The Jordan–Wigner solution of a cluster–Ising model in a field on a square

Each site has a spin ½ with Pauli matrices X, Y, Z, and a string is a product of these. Enclose the lowest eigenvalue E₀ of
  (a) H = −2X₁Z₂X₃ − 3X₂Z₃X₄ − 2X₁X₃Z₄ − 3Z₁X₂X₄ + X₁X₂ − X₂X₃ + X₃X₄ − X₁X₄ − 3Z₁ − 2Z₂ − 3Z₃ − 2Z₄
  (b) H = −3X₁Z₂X₃ − 3X₂Z₃X₄ − 3X₁X₃Z₄ − 3Z₁X₂X₄ − 3X₁X₂ − 3X₂X₃ − 3X₃X₄ − 3X₁X₄ − Z₁ − Z₂ − Z₃ − Z₄

Bounds, including intermediate ones, are rounded outwards (lower ones down, upper ones up). Percentages come from the rounded numbers as printed.

(a) Let aⱼ = Z₁⋯Zⱼ₋₁Xⱼ and bⱼ = Z₁⋯Zⱼ₋₁Yⱼ, which all anticommute and square to 1. The parity Π = Z₁Z₂Z₃Z₄ commutes with H. Then X₁Z₂X₃ = ia₃b₁, X₂Z₃X₄ = ia₄b₂, X₁X₃Z₄ = −ia₁b₃Π, Z₁X₂X₄ = −ia₂b₄Π, X₁X₂ = ia₂b₁, X₂X₃ = ia₃b₂, X₃X₄ = ia₄b₃, X₁X₄ = −ia₁b₄Π, Z₁ = −ia₁b₁, Z₂ = −ia₂b₂, Z₃ = −ia₃b₃, Z₄ = −ia₄b₄. So H = Σ Mⱼₖ iaⱼbₖ in each sector. Rotating the a's and the b's separately makes M diagonal, so the levels are Σ ±ε over its singular values ε. The level −Σε has Π = sign det M, and each change of a sign flips Π.

For Π = 1, M = [[3, 0, 2, 1], [1, 2, 0, 3], [−2, −1, 3, 0], [0, −3, 1, 2]] and MMᵀ = [[14, 6, 0, 4], [6, 14, −4, 0], [0, −4, 14, 6], [4, 0, 6, 14]], with characteristic polynomial x⁴ − 56x³ + 1072x² − 8064x + 20736 = (x² − 28x + 144)². Its roots x = ε² give
  ε² = 14 − 2√13, so 2.605 < ε < 2.606, twice
  ε² = 14 + 2√13, so 4.605 < ε < 4.606, twice
As det M = 144, no mode need be excited. The lowest level is at least −2.606 − 2.606 − 4.606 − 4.606 = −14.424 and at most −14.420.

For Π = −1, M = [[3, 0, −2, −1], [1, 2, 0, −3], [−2, −1, 3, 0], [0, −3, 1, 2]] and MMᵀ = [[14, 6, −12, −4], [6, 14, −4, −12], [−12, −4, 14, 6], [−4, −12, 6, 14]], with characteristic polynomial x⁴ − 56x³ + 784x² − 2304x = x(x − 36)(x − 16)(x − 4). Its roots x = ε² give
  ε² = 36, so ε = 6
  ε² = 16, so ε = 4
  ε² = 4, so ε = 2
  ε² = 0, so ε = 0
As det M = 0, a zero mode fixes the parity at no cost. The lowest level is −2 − 4 − 6 = −12.

So −14.424 ≤ E₀ ≤ −14.420, and the ground state has Π = 1. The term-by-term bound, −24, is 66% deeper than this lower bound.

(b) For Π = 1, M = [[1, 0, 3, 3], [−3, 1, 0, 3], [−3, −3, 1, 0], [0, −3, −3, 1]] and MMᵀ = [[19, 6, 0, −6], [6, 19, 6, 0], [0, 6, 19, 6], [−6, 0, 6, 19]], with characteristic polynomial x⁴ − 76x³ + 2022x² − 21964x + 83521 = (x² − 38x + 289)². Its roots x = ε² give
  ε² = 19 − 6√2, so 3.242 < ε < 3.243, twice
  ε² = 19 + 6√2, so 5.242 < ε < 5.243, twice
As det M = 289, no mode need be excited. The lowest level is at least −3.243 − 3.243 − 5.243 − 5.243 = −16.972 and at most −16.968.

For Π = −1, M = [[1, 0, −3, −3], [−3, 1, 0, −3], [−3, −3, 1, 0], [0, −3, −3, 1]] and MMᵀ = [[19, 6, −6, 6], [6, 19, 6, −6], [−6, 6, 19, 6], [6, −6, 6, 19]], with characteristic polynomial x⁴ − 76x³ + 1950x² − 17500x + 15625 = (x − 25)³(x − 1). Its roots x = ε² give
  ε² = 25, so ε = 5, three times
  ε² = 1, so ε = 1
As det M = −125, no mode need be excited. The lowest level is −1 − 5 − 5 − 5 = −16.

So −16.972 ≤ E₀ ≤ −16.968, and the ground state has Π = 1. The term-by-term bound, −28, is 65% deeper than this lower bound.